The best order of 7 unequal ions in a linear harmonic trap

7 classical particles move on the x axis: 2 of kind A (charge q = 1, trap energy 0.5x² − 0.1x), 3 of kind B (charge q = 3, trap energy 1.5x² − 0.3x) and 2 of kind C (charge q = 4, trap energy 2x² − 0.8x). A pair at distance r adds qq′/r. Find the order in the ground state, and enclose its energy E₀.

Bounds, including the cost of other orders, are rounded outwards (lower ones down, upper ones up), and the closest rival's energy down and its slack up. Percentages come from the printed bounds.

In a fixed order each pair energy is convex in x′ − x, so it lies above its tangent at trial positions, a constant force qq′/r². The particles then decouple. With G the net force on one from the others and the linear term, minimizing kx²/2 − Gx, where k = q, gives E ≥ E_trial − Σ (kx − G)²/(2k) for that whole order. Take ABBBCCA at −3.51, −2.4, −1.23, −0.15, 1.03, 2.43, 3.68. For each later particle, a row gives the distance, the pair energy and the force on that particle.
A₁ | 1.11, 2.7027, 2.435 | 2.28, 1.31579, 0.577 | 3.36, 0.89286, 0.266 | 4.54, 0.88106, 0.194 | 5.94, 0.6734, 0.113 | 7.19, 0.13908, 0.019
B₂ | 1.17, 7.69231, 6.575 | 2.25, 4, 1.778 | 3.43, 3.49854, 1.02 | 4.83, 2.48447, 0.514 | 6.08, 0.49342, 0.081
B₃ | 1.08, 8.33333, 7.716 | 2.26, 5.30973, 2.349 | 3.66, 3.27869, 0.896 | 4.91, 0.611, 0.124
B₄ | 1.18, 10.16949, 8.618 | 2.58, 4.65116, 1.803 | 3.83, 0.78329, 0.205
C₅ | 1.4, 11.42857, 8.163 | 2.65, 1.50943, 0.57
C₆ | 1.25, 3.2, 2.56
particle | G | kx | slack
A₁ | −3.504 | −3.51 | 1.80×10⁻⁵
B₂ | −7.233 | −7.2 | 0.000182
B₃ | −3.633 | −3.69 | 0.000542
B₄ | −0.566 | −0.45 | 0.00224
C₅ | 4.248 | 4.12 | 0.00205
C₆ | 9.729 | 9.72 | 1.01×10⁻⁵
A₇ | 3.659 | 3.68 | 0.000221
The rows' pair energies sum to 6.60489 + 18.16874 + 17.53275 + 15.60394 + 12.938 + 3.2, and the trap adds 36.15495. The minimum for ABBBCCA is therefore in [110.1980, 110.2033].

trial for ABBBCCA | lower | upper | gap/E₀
equal spacing 1.2 from −3.6, matched to the equilibrium | 105.8 | 110.8 | 4.5%
equilibrium rounded to 0.1 | 109.1 | 110.3 | 1.1%
equilibrium rounded to 0.01 | 110.1980 | 110.2033 | 0.0048%
equilibrium rounded to 0.001 | 110.20273 | 110.20289 | 0.00015%

The closest rival, ABBCBCA, taken at −3.5, −2.39, −1.21, −0.01, 1.17, 2.45, 3.69, has the unbalanced forces −0.005, 0.019, 0.023, 0.066, 0.048, −0.112, 0.001, so it can't go below its energy less its slack, 110.514 − 0.003 = 110.511. Certifying all 210 orders at their equilibria, in interval arithmetic, took 0.3 s. The table has the lowest 14 and the highest two.
rank | order | spacings | E, at least
1 | ABBBCCA | 1.11, 1.17, 1.08, 1.19, 1.40, 1.25 | 110.20287
2 | ABBCBCA | 1.11, 1.18, 1.20, 1.18, 1.27, 1.24 | 110.514
3 | ABBCCBA | 1.11, 1.18, 1.21, 1.31, 1.30, 1.11 | 110.606
4 | AABBBCC | 0.74, 0.93, 1.11, 1.06, 1.19, 1.47 | 110.636
5 | BBBCCAA | 1.26, 1.10, 1.18, 1.35, 1.05, 0.75 | 110.651
6 | AABBCCB | 0.74, 0.93, 1.12, 1.19, 1.33, 1.39 | 110.827
7 | AABBCBC | 0.74, 0.93, 1.12, 1.18, 1.19, 1.34 | 110.874
8 | BABBCCA | 0.90, 0.83, 1.07, 1.18, 1.40, 1.25 | 110.881
9 | ABBBCAC | 1.11, 1.17, 1.07, 1.17, 0.92, 0.99 | 110.958
10 | BBCBCAA | 1.27, 1.23, 1.17, 1.23, 1.05, 0.75 | 111.036
11 | ABABBCC | 1.09, 0.83, 0.79, 1.05, 1.19, 1.47 | 111.043
12 | BBBCACA | 1.26, 1.10, 1.17, 0.89, 0.94, 1.23 | 111.044
13 | ABCBBCA | 1.12, 1.31, 1.17, 1.06, 1.27, 1.24 | 111.056
14 | ABCBCBA | 1.12, 1.31, 1.18, 1.19, 1.29, 1.11 | 111.125
209 | CCBAABB | 1.44, 1.14, 0.72, 0.49, 0.74, 1.22 | 115.50
210 | CCAABBB | 1.43, 0.82, 0.48, 0.71, 1.06, 1.24 | 115.53
The first equilibrium's energy is at most 110.20288. So 110.20287 ≤ E₀ ≤ 110.20288, and the ground state is ABBBCCA. Any other order costs at least 0.31 more, about 0.28% of E₀.